Bose–Hubbard model on the two-leg ladder at filling 1/3

Each site of the infinite two-leg ladder holds any number of bosons, n = b†b. A site has 2 leg bonds and 1 rung bond.
H = −Σ_leg K_ij − 3 Σ_rung K_ij + Σ u_i, with K_ij = b_i†b_j + h.c. and u = 3n(n − 1).
Bound e, the lowest energy per site at mean density ⟨n⟩ = 1/3.

Bounds and percentage ranges are rounded outwards (lower ends down, upper ends up). Gaps and other percentages come from the printed numbers.

Anderson's bound writes H as a sum of overlapping cluster Hamiltonians h, each at least its lowest level. A chemical potential handles the density: replacing u by v = u + 5n shifts e by 5/3. Each h conserves N = Σ n, so small N can be diagonalized (levels at or near the minimum are rounded down, to certified floors). For the tail of large N, h is bounded by a sum of one-site floors, since ±K_ij ≤ n_i + n_j.
A leg bond has h = −K₁₂ + 0.2(v₁ + v₂). On |1, 1⟩, |2, 0⟩ (symmetrized) it is [2, −2; −2, 3.2]. For N = 0…2 the lowest levels are 0, −0.0001, 0.512. For whole n the floor is 0.6n² − 0.6n ≥ 0 on each end, so h ≥ 0 for all N.
A rung bond has 3 times the h of a leg bond.
So e ≥ −5/3 − 0.0001 + 1/2 × (−0.0003) ≥ −1.667.

For the star of bonds around a site, let h be 0.5u + 2.11n at the centre, plus the mean of 0.3u + 0.62n − K over its 2 leg neighbours, plus 0.2u + 1.27n − 1.5K for its rung neighbour. For N = 0…5 the lowest levels are 0, −0.2537, −0.2528, −0.026, 0.494, 1.31. For whole n the floor is 1.5n² − 1.89n ≥ 0.7n − 1.09 on the centre, 0.45n² − 0.64n ≥ 0.7n − 0.89 on each of 2 tips and 0.6n² − 0.83n ≥ 0.7n − 0.93 on one tip, so h ≥ 0.7N − 3.8, which is at least 0.4 from N = 6 on. The stars add up to H with u replaced by u + 4n, so e ≥ −4/3 − 0.2537 ≥ −1.588.

Trial states bound e from above. The best Gutzwiller product of one-site states that was found has probabilities P(0), P(1), … ≈ 0.690, 0.287, 0.022, 0.001, <0.001, … with |⟨b⟩| = 0.56. From its unrounded amplitudes, on-site energy 0.1439 and hopping −1.5928 give e ≤ −1.448. Products of clusters of 2 sites, holding all the rung bonds, give −1.477. Matrix-product states of bond dimension 2, 4, 8 and 12 give −1.507, −1.514, −1.515 and −1.515.

In the table, a cluster's bonds first have equal weights within a class, each with its share of its ends. Then each u, n and bond gets its own weight. The chemical potential is optimized for every entry. Sectors up to the listed N are certified one by one, on symmetric states, which hold the lowest level by Perron–Frobenius. A double star is a bond and every bond that touches it. 'With all neighbours' adds every adjacent site, and all bonds among them. A ball of radius 2 has the sites within two steps of one, and their bonds. An asterisk means that the tail's floor is reached, so a higher N could do better. Gaps from the reweighted bounds to −1.515 are relative to T = 1.60, the size of the hopping energy in the matrix-product state.
clusters | sites | N ≤ | states in the largest sector | e ≥ (equal) | e ≥ (reweighted) | gap | seconds
bonds | 2, 2 | 24 | 13 | −1.667 | −1.667 | 9.5% | 0.2
stars | 4 | 5 | 34 | −1.600 | −1.587 | 4.5% | 0.1
4-rings | 4 | 5 | 14 | −1.580 | −1.580 | 4.1% | 0.02
double stars | 6, 6 | 8 | 651 | −1.575 | −1.564 | 3.1% | 0.7
two 4-rings on one bond | 6 | 7 | 208 | −1.566 | −1.561 | 2.9% | 0.1
bonds with all neighbours | 6, 6 | 8 | 651 | −1.567 | −1.561 | 2.9% | 0.7
balls of radius 2 | 8 | 13 | 38970 | −1.543 | −1.539 | 1.5% | 11
4-rings with all neighbours | 8 | 11 | 7956 | −1.543 | −1.537 | 1.4% | 1
sections 5 sites long | 10 | 13 | 124586 | −1.537 | −1.531* | 1.0% | 30

For the sections 5 sites long, leaving the weights of n, of u or of the bonds unoptimized gives −1.533, −1.536 or −1.535. With all weights free, also making equivalent sites agree on every P(n) up to n = 4 adds nothing visible. Thus −1.531 ≤ e ≤ −1.515, and the Gutzwiller bound is too high by 4.1% to 5.2% of T.

With the hopping scaled by s, using reweighted 4-rings with all neighbours:
s | e ≥ | Gutzwiller e ≤ | its largest |⟨b⟩|
1/4 | −0.360 | −0.312 | 0.52
1/2 | −0.742 | −0.671 | 0.55
3/4 | −1.136 | −1.054 | 0.56
5/4 | −1.942 | −1.849 | 0.57
3/2 | −2.350 | −2.254 | 0.57
2 | −3.171 (limited by the tail) | −3.071 | 0.57
As e is concave in s, the true hopping energy at s = 1 is at least (−3.171 + 1.515)/1 = −1.656 and at most (−1.515 + 0.742)/0.5 = −1.546.